Quantum free energy of a crystal with the diatomic honeycomb structure at T = 1/8

An infinite planar crystal has lattice vectors (1, 1) and (−1, 2) along two unit axes at 60°, with A of mass 1 at (0, 0) and B of mass 4 at (1, 0). Each pair along a unit vector n has energy ½κ(n·(u − u′))² in its in-plane displacements, with κ = 6 at distance 1 and κ = 1 at distance √3. With ħ and Boltzmann's constant 1, bound W, the excess of the quantum over the classical free energy per mode.

Bounds are rounded outwards (lower ones down, upper ones up), and the gaps between them come from the printed numbers.

W is the mean of g = T ln(sinh y/y), y = 4√x, over the eigenvalues x = ω² of D, the matrix of force constants with each row divided by the mass of its site. As a sum of T ln(1 + x/ν²) over Matsubara frequencies ν, g(x) has derivatives of alternating sign. Since (a − b)² ≤ 2a² + 2b² for each spring, x is at most twice the highest ω² of one atom with the rest clamped, so x ≤ 24.

Site A has three springs of 6 to mass 4 and six springs of 1 to mass 1, so its own block of D has eigenvalues 12, 12 and it adds to tr D² 2×12² + 3×9 + 6×1 = 321.
Site B has three springs of 6 to mass 1 and six springs of 1 to mass 4, so its own block of D has eigenvalues 3, 3 and it adds to tr D² 2×3² + 3×9 + 6×1/16 = 363/8.

For k = 0, 1, …, the moments mₖ = ⟨xᵏ⟩ begin 1, 15/2, 2931/32, 623355/512, 33861951/2048, then about 226835. The means of (24 − x)xᵏ begin 33/2, 2829/32, 502149/512, 25980129/2048, then about 169984. These means, and the rules and series below, use the unrounded moments.

A Gauss, Radau or Lobatto rule replaces the spectrum by a few weighted nodes with the same moments up to order K, fixing none, one or both ends of x's range as nodes. The others are the roots of a polynomial that is orthogonal under the weight which vanishes at those ends. The rule integrates a Hermite interpolant of g, whose remainder has one sign, so rules with a node at 0 give lower bounds and the others upper bounds.
K = 1: Lobatto gives (11/16) g(0) + (5/16) g(24), so W ≥ 0.622.
   Gauss gives g(15/2), so W ≤ 0.984.
K = 2: Radau gives (377/977) g(0) + (600/977) g(977/80), so W ≥ 0.817.
   Radau gives 0.8851 g(943/176) + (377/3281) g(24) ≈ 0.7015 + 0.2288, so W ≤ 0.931.
K = 3: Lobatto gives 0.3555 g(0) + 0.61745 g(11.094) + 0.02709 g(24) ≈ 0 + 0.7749 + 0.0539, so W ≥ 0.828.
   Gauss, from the roots of 464x² − 6965x + 9738, gives 0.5005 g(1.560) + 0.4995 g(13.45) ≈ 0.169 + 0.705, so W ≤ 0.874.
K = 4: Radau, from the roots of x² − 16.84x + 43.33, gives 0.1990 g(0) + 0.3286 g(3.170) + 0.4724 g(13.67) ≈ 0 + 0.183 + 0.673, so W ≥ 0.856.
   Radau, from the roots of x² − 14.6539x + 19.0749, gives 0.4882 g(1.444) + 0.508686 g(13.2099) + 0.003141 g(24) ≈ 0.1552 + 0.7101 + 0.0063, so W ≤ 0.872.

Gaps are relative to the last row's midpoint, W ≈ 0.865, and some odd K are skipped.
K | W ≥ | W ≤ | gap/W
5 | 0.8597 | 0.8687 | 1.0%
6 | 0.8630 | 0.8679 | 0.57%
7 | 0.8633 | 0.8660 | 0.31%
8 | 0.86491 | 0.86586 | 0.11%
10 | 0.86533 | 0.86569 | 0.042%
12 | 0.865416 | 0.865511 | 0.011%
14 | 0.865455 | 0.865494 | 0.0045%
16 | 0.865464 | 0.865476 | 0.0014%
18 | 0.8654689 | 0.8654735 | 0.00053%
These rules and 18 exact moments took 0.2 s. The Wigner–Kirkwood series begins 5/2 − 977/60 + 41557/189 − 3762439/1050 ≈ −3377, with growing terms. At K = 8, knowing only x ≤ 48 gives W ≤ 0.86589, and having no ceiling W ≤ 0.86593, which multiply the gap by 1.0 and 1.1.

Doubling the mass of every B changes the moments to 1, 27/4, 10419/128, 4293891/4096, 450018351/32768, …, and K = 18 then gives 0.7787885 ≤ W′ ≤ 0.7787909. The reduced isotopic partition-function ratio r per B has ln r = 4(W − W′)/T, so 2.77369 ≤ ln r ≤ 2.77392, where Bigeleisen and Mayer's first-order formula gives 8.00.